Delsarte–Yudin and Cohn–Woo three-point bounds for 82 particles on the sphere S¹⁵ with the Coulomb repulsion 1/r

N = 82 classical particles lie on the unit sphere in ℝ¹⁶, and r is the chord between two. The energy E sums 1/r over all 3321 pairs, and E₀ is its minimum.

Bounds are rounded outwards (lower ones down, upper ones up). The percentages that pairs and triples leave or close come from the printed bounds.

With t = x·y = 1 − r²/2, a pair has f(t) = 1/(2 − 2t)^(1/2). The zonal polynomials of S¹⁵ are P₁ = t, P₂ = (16t² − 1)/15, P₃ = (6t³ − t)/5, P₄ = (120t⁴ − 36t² + 1)/85, … By the addition theorem, each structure factor S_k = 1 + (1/41) Σ_pairs P_k(t) is a sum of squares. For h = Σ c_k P_k,
E = 3362 c₀ − 41 h(1) + Σ_pairs (f − h) + 41 Σ_(k≥1) c_k S_k,
so E₀ ≥ 3362 c₀ − 41 h(1) if h ≤ f and c₁, c₂, … ≥ 0.

Where should h touch f? The uniform moments are ⟨t^j⟩ = 0, 1/16, 0, 1/96, … If S₁ to S_m vanished, a particle's 81 partners would have Σ t^j = 82⟨t^j⟩ − 1 = −1, 33/8, −1, −7/48, … up to j = m. Rule m, the Gauss or Radau quadrature for these sums, puts w partners at each root t of a polynomial. As f's derivatives are nonnegative, its Hermite interpolant there is an h ≤ f. Each has c_k ≥ 0, and proves E₀ ≥ 41 Σ w f. The last column is the rule's own 1 + Σ w P_(m+1)(t), which no real configuration can make negative. All entries are calculated from the unrounded t and w.
m | polynomial | t (w) | f(t) | lower bound | S_(m+1)
1 | 81t + 1 | −0.012 (81) | 0.7028 | 2333.9 | −4.4
2 | (t + 1)(128t − 5) | −1 (4.01), 0.039 (76.99) | 0.5000, 0.7213 | 2359.1 | −3.6
3 | 104t² + 24t − 5 | −0.363 (23.66), 0.132 (57.34) | 0.6056, 0.7591 | 2372.212 | 0.81
At m = 4 the rule needs w = −1.5 at t = −1. Rule 3 has S₅ = 1.5, S₆ = 1.0, S₇ = 0.83, S₈ = 1.0, S₉ = 1.1, and nothing negative up to k = 16, so by duality those degrees add nothing.

For an explicit h of degree 3, round the nodes to −0.35, −0.35, 0.15, 0.15 (doubled where h is tangent). Calculated unrounded and shown to 6 decimals, f's divided differences are
order 0: 0.608581, 0.608581, 0.766965, 0.766965
order 1: 0.2254, 0.316769, 0.451156
order 2: 0.182737, 0.268774
order 3: 0.172075
h = 0.608581 + 0.2254(t + 0.35) + 0.182737(t + 0.35)² + 0.172075(t + 0.35)²(t − 0.15)
= 0.706694 + 0.356327t + 0.277378t² + 0.172075t³
= 0.72403 + 0.385007 P₁ + 0.260042 P₂ + 0.143395 P₃.
Here f − h = (t + 0.35)²(t − 0.15)² f⁽⁴⁾(ξ)/24 ≥ 0, h(1) = 1.512474 and E₀ ≥ 2372.17.

Could real particles follow rule 3? Call its shells A, B. The polynomials ℓ_a = Σ ℓ_ak P_k that are 1 on shell a and 0 on the others are 0.2672 − 2.018 P₁, 0.7328 + 2.018 P₁. Sums of their products would be uniform averages, so a pair in shell c, at t, would carry 82 Σ ℓ_ak ℓ_bk P_k(t)/n_k − ℓ_a(1)δ_bc − ℓ_b(1)δ_ac triangles with the other sides a and b, where n_k = 1, 16 counts harmonics. The table uses the unrounded t and ℓ.
ab on c | Gram determinant | count
AA on A | 0.509 | 1.775
AB on A | 0.754 | 20.883
BB on A | 0.82 | 36.46
AA on B | 0.754 | 8.615
AB on B | 0.82 | 15.042
BB on B | 0.952 | 41.3
The counts aren't all integers. About one particle, each of its B partners would see others at azimuthal cosines −0.387 (×15.042), 0.117 (×41.3), so (from the unrounded values) their structure factors on S¹⁴ would start 0, 0, 0.23, 0.97, 1.39, 0.99.

For three distinct particles x, y, z let u = x·y, v = x·z, p = y·z − uv and q = (1 − u²)(1 − v²). The zonal polynomials of the azimuths about x become Q₀ = 1, Q₁ = p, Q₂ = (15p² − q)/14, Q₃ = (17p³ − 3pq)/14, Q₄ = (323p⁴ − 102p²q + 3q²)/224, Q₅ = (399p⁵ − 190p³q + 15pq²)/224, … Averaged over triples, M_k[i, j] = 80⟨u^i v^j Q_k⟩ + ⟨u^(i+j) (1 − u²)^k⟩ is positive semidefinite, by the same addition theorem, and the Gram determinant requires q ≥ p². A semidefinite program adds this up to total degree D, and interval arithmetic verifies its bound.
D | moments | nearest shells t (w) with w > 0.06, uncertified | lower bound | seconds
6 | 22 | −0.36 (23.7), 0.13 (57.3) | no gain | 0.07
8 | 40 | −0.36 (23.7), 0.13 (57.3) | no gain | 0.2
10 | 66 | −0.36 (23.7), 0.13 (57.3) | no gain | 0.7
12 | 101 | −0.36 (23.7), 0.13 (57.3) | no gain | 1.1

The best of 493 numerical descents has, numerically, 6 kinds of site (24 + 16 + 16 + 12 + 8 + 6), with t from −0.488 to 0.313. Its verified energy gives 2372.212 ≤ E₀ ≤ 2372.659. Random positions average 2412.01, so the correlation energy (the amount that the upper bound saves) is 39.35. Pairs alone leave 1.1% of the correlation energy. Triples close 0% of that at D = 6, 0% at D = 8, 0% at D = 10 and 0% at D = 12, leaving 1.1%.